Ising model on the pyrochlore lattice, with J₁ and J₃

The infinite pyrochlore lattice has sites (0,0,0), (1,1,0), (1,0,1), (0,1,1), repeated with periods (2,2,0), (2,0,2) and (0,2,2), with metric R² = x² + y² + z². Each site has a spin σ = ±1, and H = Σ J σᵢσⱼ, counting each pair once, with couplings labelled by symmetry class.

class | R² | example | pairs per site
1 | 2 | (0,0,0) to (1,1,0) | 3
3 | 8 | (0,0,0) to (−2,2,0), no site at its midpoint | 3

Bound the ground-state energy per site, E₀, for (J₁, J₃) = (1, 1), (−4, 1) and (−1, 1).

With spatial averages C = ⟨σᵢσⱼ⟩, the energy per site is E = 3J₁C₁ + 3J₃C₃. An inequality that holds in every state of a small cluster can be averaged over all the cluster's symmetry images. That makes it a linear constraint on these moments in any configuration, periodic or not. Below, a, b, c, … are the values on a cluster's sites, in order, and brackets give the classes of their pairs. Each step adds a constraint that the last optimum violates, and minimizes E again. The steps were picked from a wider search, with the final certificate known.

For (1, 1), E = 3C₁ + 3C₃. Term by term, E ≥ −6 at the moments (C₁, C₃) = (−1, −1).
On the equilateral triangle a (0,0,0), b (−2,2,0), c (−2,0,2) [all pairs in class 3], ⟨(a+b+c)²⟩ = 3 + 6C₃ ≥ 1, as the sum is odd, so L₁ = 1 + 3C₃ ≥ 0. It was −2 at the last optimum; now linear programming gives E ≥ −4 at (−1, −1/3).
On the equilateral triangle a (0,0,0), b (1,1,0), c (1,0,1) [all pairs in class 1], (a+b+c)² ≥ 1 gives L₂ = 1 + 3C₁ ≥ 0. It was −2; now E ≥ −2 at (−1/3, −1/3).
The certificate is E + 2 = L₁ + L₂, in which no term is negative. From above, a search of periodic cells suggests σ = −1 only where 2x + y ≡ 0, 3 mod 4 (8-site cell). Per cell 16 of 24 and 16 of 24 pairs are antiparallel, which matches the optimum, so E₀ = −2.
Relative to the ordering energy (a uniformly random configuration’s energy minus this one’s), 2, the gap went 200%, 100%, 0, and dropping one constraint reopens it to 100% (L₁) or 100% (L₂). For general couplings the multipliers are J₃ on L₁ and J₁ on L₂. Varying J₃ alone, the proof holds for J₃ ≥ 0. Below 0 the structure is beaten by σ = −1 only where z ≡ 1 mod 2 (4-site cell), with moments (−1/3, 1).

For (−4, 1), E = −12C₁ + 3C₃. With L₁ and L₂, E ≥ −13 at (1, −1/3).
On a (2,0,2), b (2,2,0), c (1,1,0), d (1,0,1) [bc, cd, da in class 1; ab in 3], one of a ≠ b, b = c, c = d, d = a must fail. Their failure rates obey (1 + C₃)/2 + 3(1 − C₁)/2 ≥ 1, or L₃ = 2 − 3C₁ + C₃ ≥ 0. It was −4/3; now E ≥ −9 at (1, 1).
The certificate is E + 9 = 3L₃ + 3(1 − C₁). Take σ = +1 everywhere. Per cell 0 of 12 and 0 of 12 pairs are antiparallel, which matches the optimum, so E₀ = −9.
Relative to the ordering energy, 9, the gap went 44%, 0, and dropping one constraint reopens it to 44% (L₃). As C₃ = 1 + L₃ − 3(1 − C₁), and C₃ ≤ 1 always, any configuration within ε of E₀ has 1 − ε ≤ C₃ ≤ 1.

For (−1, 1), E = −3C₁ + 3C₃. With L₁ to L₃, E ≥ −8/3 at (5/9, −1/3).
On (−1,−1,0), (0,0,0), (1,0,1) [ab, bc in 1; ac in a further class 2, with R² = 6], (a−b+c)² ≥ 1 gives 1 − 2C₁ + C₂ ≥ 0. On a (0,0,0), b (−3,1,0), c (−2,2,0), d (0,1,1), e (−2,0,2) [ad, bc in 1; be, cd, de in 2; ac, ae, ce in 3; ab, bd in a further class 4, with R² = 10], ⟨(a−b+c−d+e)²⟩ = 5 − 4C₁ + 6C₃ − 6C₂ ≥ 1, so 2 − 2C₁ + 3C₃ − 3C₂ ≥ 0. Adding these two with weights 3 and 1 cancels C₂ and leaves L₄ = 5 − 8C₁ + 3C₃ ≥ 0. It was −4/9; now E ≥ −5/2 at (1/2, −1/3).
The certificate is E + 5/2 = (5/8)L₁ + (3/8)L₄. Take σ = −1 only at (0,0,0), (1,1,0), (2,2,0), (3,3,0), (1,0,1), (0,1,1), (3,2,1), (0,3,3), with periods (2,0,2), (2,4,−2), (−2,4,2) (16-site cell). Per cell 12 of 48 and 32 of 48 pairs are antiparallel, which matches the optimum, so E₀ = −5/2.
Relative to the ordering energy, 5/2, the gap went 6.7%, 0, and dropping one constraint reopens it to 50% (L₁) or 6.7% (L₄). The simpler choice of σ = +1 everywhere has moments (1, 1), so the certificate's nonzero term is L₁ = 4, and it lies (5/8)·4 = 5/2 above the lower bound.

The searches whose results were kept took 0.02 s, with candidate clusters and inequalities already listed.